A one-dimensional cluster A₂BC with contact forces

The real line holds two bosons A of mass 2, one particle B of mass 4 and one particle C of mass 1. H = Σpᵢ²/2mᵢ + Σgᵢⱼδ(xᵢ − xⱼ) over six pairs (ħ = 1), where g(AA) = 1, g(AB) = −1, g(AC) = −3 and g(BC) = 1. Is A₂BC stable, and where is the bottom E of its spectrum?

Decimal bounds, including those on the margin of stability, are rounded outwards (lower ones down, upper ones up). Percentages come from the printed bounds.

A pair of reduced mass μ has the cusp exp(−κ|x|), with κ = −μg: κ(AA) = −1 × 1 = −1, κ(AB) = 1 × 4/3 = 4/3, κ(AC) = 3 × 2/3 = 2 and κ(BC) = −1 × 4/5 = −4/5. So AB is bound at −½ × 4/3 × 1 = −2/3 and AC is bound at −½ × 2 × 3 = −3.

Hall–Post: the internal kinetic energy is the sum of the pairs' relative ones with weights (mᵢ + mⱼ)/9, and each weight divides that pair's energy. Dropping the AA and BC repulsion leaves E ≥ −2 × (2/3)/(2/3) − 2 × 3/(1/3) = −20.

Barta: E is at least the least Hψ/ψ of any positive ψ. The product ψ of the six cusps cancels every δ, and decays in each gap at the rate a = Σκ of the pairs spanning it. With vᵢ = −∂ᵢ ln ψ/mᵢ, the six orderings up to reflection have
ordering | a | v | Hψ/ψ = −Σ½mv² | probability
AABC | 7/3, 20/3, 16/5 | −7/6, −13/6, 13/15, 16/5 | −49/36 − 169/36 − 338/225 − 128/25 = −1141/90 | 23/596
AACB | 7/3, 20/3, 28/15 | −7/6, −13/6, 24/5, 7/15 | −49/36 − 169/36 − 288/25 − 98/225 = −1621/90 | 69/1043
ABAC | 7/3, 23/15, 16/5 | −7/6, 1/5, −5/6, 16/5 | −49/36 − 2/25 − 25/36 − 128/25 = −653/90 | 25/149
ABCA | 7/3, 23/15, 7/3 | −7/6, 1/5, −4/5, 7/6 | −49/36 − 2/25 − 8/25 − 49/36 = −281/90 | 240/1043
ACAB | 7/3, 23/15, 28/15 | −7/6, 4/5, −1/6, 7/15 | −49/36 − 8/25 − 1/36 − 98/225 = −193/90 | 300/1043
BAAC | 28/15, 23/15, 16/5 | −7/15, 1/6, −5/6, 16/5 | −98/225 − 1/36 − 25/36 − 128/25 = −113/18 | 125/596
The least value, in AACB, proves E ≥ −1621/90 ≥ −18.0112. The probabilities go as 1/Πa, and averaging gives E ≤ −57887/10430 ≤ −5.5500.

The v need not be a gradient. Squaring ∂ᵢ + mᵢvᵢ proves E ≥ −max Σ½mv² whenever the separation speeds of two neighbours, before and after their exchange, add up to at least −2g: −2 for AA, 2 for AB, 6 for AC and −2 for BC. The optimum rounds to this, with v reversed and negated in mirror images.
ordering | v | Σ½mv²
AABC | −0.8, −1.8, 0.84, 1.85 | 7.00245
AACB | −0.39, −1.39, 3.12, 0.11 | 6.9756
ABAC | −1.35, 0.14, −0.5, 3.12 | 6.9789
ABCA | −1.94, 0.3, −0.7, 1.68 | 7.011
ACAB | −2.19, −0.51, 0.98, 0.74 | 6.98175
BAAC | −0.43, 0.08, −0.92, 3.4 | 7.0026
In AACB, for instance, AA has 2 × (−1) = −2, AC has 4.51 + 1.49 = 6 with ACAB and CB has −3.01 + 1.01 = −2 with AABC. Hence E ≥ −7.011.

For an upper bound, let the rate in a gap depend freely on the two groups that it separates: a = 2.9 for A–ABC, 2.1 for B–A₂C, 3.3 for C–A₂B, 5.8 for A₂–BC and 2.6 for AB–AC.
ordering | probability | v | Σ½mv² | contacts Σga
AABC | 0.0718 | −1.45, −1.45, 0.625, 3.3 | 10.43 | 2.9 − 5.8 + 3.3 = 0.4
AACB | 0.1128 | −1.45, −1.45, 3.7, 0.525 | 11.60 | 2.9 − 17.4 + 2.1 = −12.4
ABAC | 0.1602 | −1.45, 0.075, −0.35, 3.3 | 7.681 | −2.9 − 2.6 − 9.9 = −15.4
ABCA | 0.1823 | −1.45, 0.075, −0.3, 1.45 | 4.261 | −2.9 + 2.6 − 8.7 = −9
ACAB | 0.2517 | −1.45, 0.3, 0.25, 0.525 | 2.761 | −8.7 − 7.8 − 2.1 = −18.6
BAAC | 0.2212 | −0.525, −0.25, −0.35, 3.3 | 6.181 | −2.1 + 2.6 − 9.9 = −9.4
The unrounded entries give E ≤ −6.1112, and sums of 3, 8 and 24 such functions, with identical particles told apart and then symmetrized, give −6.1719, −6.2962 and −6.3368 (0.83 s).

Against E ≤ −6.3368, relative gaps are 216% for Hall–Post, 184% for Barta and 10% for the unrounded v, whose bound is −6.9899 (10 ms). Dropping the AA repulsion lowers that to −8.002. Dropping the BC repulsion lowers that to −7.936. Uncertified, the optimum's multipliers (and the trial state) give probability 0.179 (0.239) to ACAB, 0.231 (0.206) to BAAC and 0.147 (0.175) to ABAC, the trial state's three likeliest orderings, while ⟨δ⟩ is 0.65 (1.03) for AA, 1.24 (1.40) for AB, 2.12 (1.96) for AC and 0.59 (0.88) for BC.

The same bound on the fragments gives thresholds of at least −6.1250 for B + A₂C, −11/3 for AB + AC, at least −3.2887 for A + ABC, at least −1.0718 for C + A₂B and 0 for A₂ + BC. So A₂BC is stable, by at least 0.2118, or about 3.3% of |E|.